Lower bounds from smaller clusters, for a negative biexciton with hole mass 10 and electron masses 3, 3 and 1 in a plane

Five point charges move in a continuous plane, with H = Σ pᵢ²/2mᵢ + Σᵢ<ⱼ qᵢqⱼ/rᵢⱼ and ħ = 1. Particles 1 to 5 have charges +1, +1, −1, −1, −1 and masses 10, 10, 3, 3, 1. E is the bottom of the spectrum, at zero total momentum, with identical particles symmetric in space. Labels such as 13 name groups of particles. Bound E by splitting H.

Bounds are rounded outwards (lower ones down, upper ones up), with each ν in the sums over pairs rounded down. Gaps, and percentages of them, come from the printed numbers.

If H is split into pieces, E is at least the sum of their ground energies. An attraction −g/r with kinetic energy νk²/2, where the momentum k is conjugate to the separation, has the ground energy −2g²/ν. An isolated pair has ν = 1/mᵢ + 1/mⱼ:
attracting pairs | g | ν | energy alone
13, 14, 23, 24 | 1 | 13/30 | −60/13
15, 25 | 1 | 1.1 | −20/11

Drop the repulsions (12, 34, 35, 45) and divide each particle's kinetic energy equally among its attractions. Rounded down, the pairs get ν₁₃ = ν₁₄ = ν₂₃ = ν₂₄ = 0.2; ν₁₅ = ν₂₅ = 8/15, so E ≥ −2[4 × 1/0.2 + 2 × 1/(8/15)] = −47.500. Better, particle 1 gives 0.5 to 13 and 0.5 to 14; 2 gives 0.5 to 23 and 0.5 to 24; 3 gives 0.5 to 13 and 0.5 to 23; 4 gives 0.5 to 14 and 0.5 to 24; 5 gives 0.5 to 15 and 0.5 to 25. Then ν₁₃ = ν₁₄ = ν₂₃ = ν₂₄ = 0.2166; ν₁₅ = ν₂₅ = 0.5, and E ≥ −2[4 × 1/0.2166 + 2 × 1/0.5] ≥ −44.935.

At zero total momentum p₁ can be eliminated, and any combination Σcₙpₙ with cⱼ − cᵢ = 1 (and c₁ = 0) is conjugate to the separation of i and j. A semidefinite program picks
k₁₃ = 0.397p₂ + p₃ + 0.251p₄ + 0.262p₅, ν₁₃ = 0.296
k₁₄ = 0.397p₂ + 0.251p₃ + p₄ + 0.262p₅, ν₁₄ = 0.296
k₁₅ = 0.104p₂ + 0.068p₃ + 0.068p₄ + p₅, ν₁₅ = 0.58
k₂₃ = −0.397p₂ + 0.603p₃ − 0.146p₄ − 0.136p₅, ν₂₃ = 0.296
k₂₄ = −0.397p₂ − 0.146p₃ + 0.603p₄ − 0.136p₅, ν₂₄ = 0.296
k₂₅ = −0.104p₂ − 0.035p₃ − 0.035p₄ + 0.896p₅, ν₂₅ = 0.58
To three decimals, Σνk² is 0.199p₂² + 0.432p₃² + 0.432p₄² + 1.097p₅² + 0.199p₂·p₃ + 0.199p₂·p₄ + 0.2p₂·p₅ + 0.2p₃·p₄ + 0.2p₃·p₅ + 0.2p₄·p₅, and twice the kinetic energy is 0.2p₂² + 0.433p₃² + 0.433p₄² + 1.1p₅² + 0.2p₂·p₃ + 0.2p₂·p₄ + 0.2p₂·p₅ + 0.2p₃·p₄ + 0.2p₃·p₅ + 0.2p₄·p₅. Unrounded, the latter minus the former is positive semidefinite. So E ≥ −2[4 × 1/0.296 + 2 × 1/0.58] ≥ −33.924.

A triple can also keep part of a repulsion. Each takes a positive part of the kinetic form, which fixes its three ν (rounded here, with their shares of the isolated values; the rest of each is spent in triples that lack that pair). Its energy is at least inf (hφ)/φ for its Hamiltonian h and any φ > 0 (Barta). Here log φ is a polynomial of 255 terms in compactified distances, and Bernstein expansions verify the infimum. With optimized shares:
134 (and likewise 234): potential −0.38/r₁₃ − 0.38/r₁₄ + 0.5/r₃₄, with ν₁₃ = 0.1294 (30%), ν₁₄ = 0.1294 (30%), ν₃₄ = 0.0431 (6.5%). Its pair 13 alone would have −2.232, and the triple is above −2.2632.
135 (and likewise 145, 235, 245): potential −0.27/r₁₃ − 0.5/r₁₅ + 0.5/r₃₅, with ν₁₃ = 0.09483 (22%), ν₁₅ = 0.32061 (29%), ν₃₅ = 0.18651 (14%). Its pair 15 alone would have −1.560, and the triple is above −1.5853.
123 (and likewise 124): potential −0.35/r₁₃ − 0.35/r₂₃ + 0.5/r₁₂, with ν₁₃ = 0.1436 (33%), ν₂₃ = 0.1436 (33%), ν₁₂ = 0.0037 (1.9%). Its pair 13 alone would have −1.706, and the triple is above −1.7534.
No attraction goes to 125. So E ≥ −2 × 2.2632 − 4 × 1.5853 − 2 × 1.7534 ≥ −14.375.

From above, 300 correlated Gaussians give E ≤ −10.317, in ball arithmetic. Relative to that energy:
pieces | E ≥ | gap | seconds
pairs, equal shares | −47.500 | 360% | –
pairs, tuned shares | −44.935 | 336% | –
pairs, mixed momenta | −33.924 | 229% | 0.04
triples | −14.375 | 39% | 94
Thus −14.375 ≤ E ≤ −10.317, from the row for triples. Triples close 83% of the gap that pairs leave.

The rest is uncertified. The triples' own trial energies add up to −14.191, so up to about 4.5% of their gap comes from bounding them, and the rest from the splitting. With the repulsions dropped, the best triples would give about −31.8. In the Gaussian state the repulsion is 4.23 (12), 4.10 (34) and 0.754 (35, 45), or 38% of the pairs' gap of 23.607. Each triple's mean in that state exceeds its bound. The last column is the loss, relative to |E|, of the best splitting without that triple and its copies.
triple | mean | excess, over all copies | loss without it
134 (×2) | −1.5616 | 1.4032 | 29%
135 (×4) | −1.1526 | 1.7308 | 36%
123 (×2) | −1.2917 | 0.9234 | 47%

The relaxations' optimal ⟨1/r⟩, beside the Gaussian state's:
pairs | coupling | pairs' optimum | triples' optimum | Gaussians
12 | +1 | dropped | 2.8 | 4.23
13, 14, 23, 24 | −1 | 13.5 | 6.9 | 7.23
15, 25 | −1 | 6.90 | 3.3 | 0.407
34 | +1 | dropped | 1.6 | 4.10
35, 45 | +1 | dropped | 0.83 | 0.377